Glauber dynamics of the Blume–Capel model on the honeycomb bilayer

Every site of the honeycomb bilayer (each site has 3 in-plane bonds and 1 interlayer bond) has a spin +, 0 or −. A configuration's weight has a factor 5/4 per bond that is ++ or −− (its inverse if +−). At rate 1 each site is redrawn given the rest. Bound the generator's least nonzero decay rate Δ, for all large periodic systems whose sides are multiples of 6 cells.

All bounds and ranges are rounded outwards (lower limits down, upper ones up). The percentage width comes from the printed bounds.

Dobrushin's bound. A one-site difference between two coupled copies heals at rate 1. It spreads to a neighbour no faster than its influence, the total variation by which it changes that neighbour's law. So Δ ≥ 1 − Σ influence. Throughout, outside neighbours are treated as independent, even if shared or adjacent, which only adds cases. A site's law, as one neighbour (the partner) changes, with one row for each value of its odds, up to symmetry:
other neighbours | odds +:0:− without the partner | odds if the partner is +, 0, − | influence (decimals rounded up)
in-plane bond:
in-plane +0, interlayer − | 1:1:1 | 25:20:16, 1:1:1, 16:20:25 | 9/61
in-plane ++, interlayer − | 25:20:16 | 625:400:256, 25:20:16, 1:1:1 | 66/427
in-plane ++, interlayer 0 | 625:400:256 | 15625:8000:4096, 625:400:256, 25:20:16 | 0.1539
in-plane ++, interlayer + | 15625:8000:4096 | 390625:160000:65536, 15625:8000:4096, 625:400:256 | 0.1461
interlayer bond:
in-plane +0− | 1:1:1 | 25:20:16, 1:1:1, 16:20:25 | 9/61
in-plane ++− | 25:20:16 | 625:400:256, 25:20:16, 1:1:1 | 66/427
in-plane ++0 | 625:400:256 | 15625:8000:4096, 625:400:256, 25:20:16 | 0.1539
in-plane +++ | 15625:8000:4096 | 390625:160000:65536, 15625:8000:4096, 625:400:256 | 0.1461
Here 1 − (3·66/427 + 1·66/427) gives Δ ≥ 163/427.

Pairs. Minus the generator is a sum H of projectors hₓ = 1 − (conditional average over site x), which commute unless adjacent, so H² ≥ H + Σ{h,h′} over bonds. Also {h,h′} ≥ −c(h + h′), with c the two sites' maximal correlation given the rest. The largest distinct values:
bond | their odds without each other | joint weights | c²
in-plane | 25:20:16, 25:20:16 | [[625,400,256], [400,320,256], [256,256,256]] | 0.0207
in-plane | 25:20:16, 1:1:1 | [[625,500,400], [400,400,400], [256,320,400]] | 0.0212
in-plane | 25:20:16, 16:20:25 | [[625,625,625], [400,500,625], [256,400,625]] | 0.0208
in-plane | 1:1:1, 1:1:1 | [[25,20,16], [20,20,20], [16,20,25]] | 81/3721
interlayer | 25:20:16, 25:20:16 | [[625,400,256], [400,320,256], [256,256,256]] | 0.0207
interlayer | 25:20:16, 1:1:1 | [[625,500,400], [400,400,400], [256,320,400]] | 0.0212
interlayer | 25:20:16, 16:20:25 | [[625,625,625], [400,500,625], [256,400,625]] | 0.0208
interlayer | 1:1:1, 1:1:1 | [[25,20,16], [20,20,20], [16,20,25]] | 81/3721
So c ≤ 9/61 on in-plane bonds and 9/61 on interlayer bonds. Then 1 − (3·9/61 + 1·9/61) gives Δ ≥ 25/61.

Clusters. A semidefinite program shares the products in H² among the bonds and the connected sets of k sites, so that each set's Σb{h,h′} + Σah is ≥ 0 for every boundary. Then Δ ≥ 1 − Σa, summed over the sets that contain a site.
k | shapes | boundary cases | Δ ≥ (each a constant) | Δ ≥ (each a depends on the neighbours) | unknowns in the latter | seconds
2 | 2 | 56 | 0.409 | 0.429 | 42 | 0.1
3 | 2 | 441 | 0.414 | 0.433 | 185 | 7
Without the positive products of non-neighbours, k = 3 gives 0.433.

Upper bound. Δ ≤ ⟨H²⟩/⟨H⟩ for any test function. Take Σεₓuₓ, with u = 1, 0, −1 on +, 0, − and ε of one sign. With dₓ = hₓuₓ, the ratio is 1 + 2Σ_bonds Re(ε*ε′)⟨dd′⟩/Σ_sites |ε|²⟨d²⟩. Each average lies between its extremes over all boundary conditions of a surrounding patch:
patch | ⟨d²⟩ | ⟨dd′⟩ in-plane | ⟨dd′⟩ interlayer | Δ ≤
8 sites (0.04 s) | 0.608 to 0.626 | −0.0888 to −0.0826 | −0.0883 to −0.0838 | 0.471
10 sites (0.07 s) | 0.612 to 0.626 | −0.0885 to −0.0839 | −0.0883 to −0.0845 | 0.463
12 sites (0.3 s) | 0.615 to 0.625 | −0.0882 to −0.0852 | −0.0882 to −0.0853 | 0.455
Per cell, the last is 1 + (−12·0.0852 − 4·0.0853)/(4·0.625). So 0.433 ≤ Δ ≤ 0.455, a width of 4.8% of the upper bound.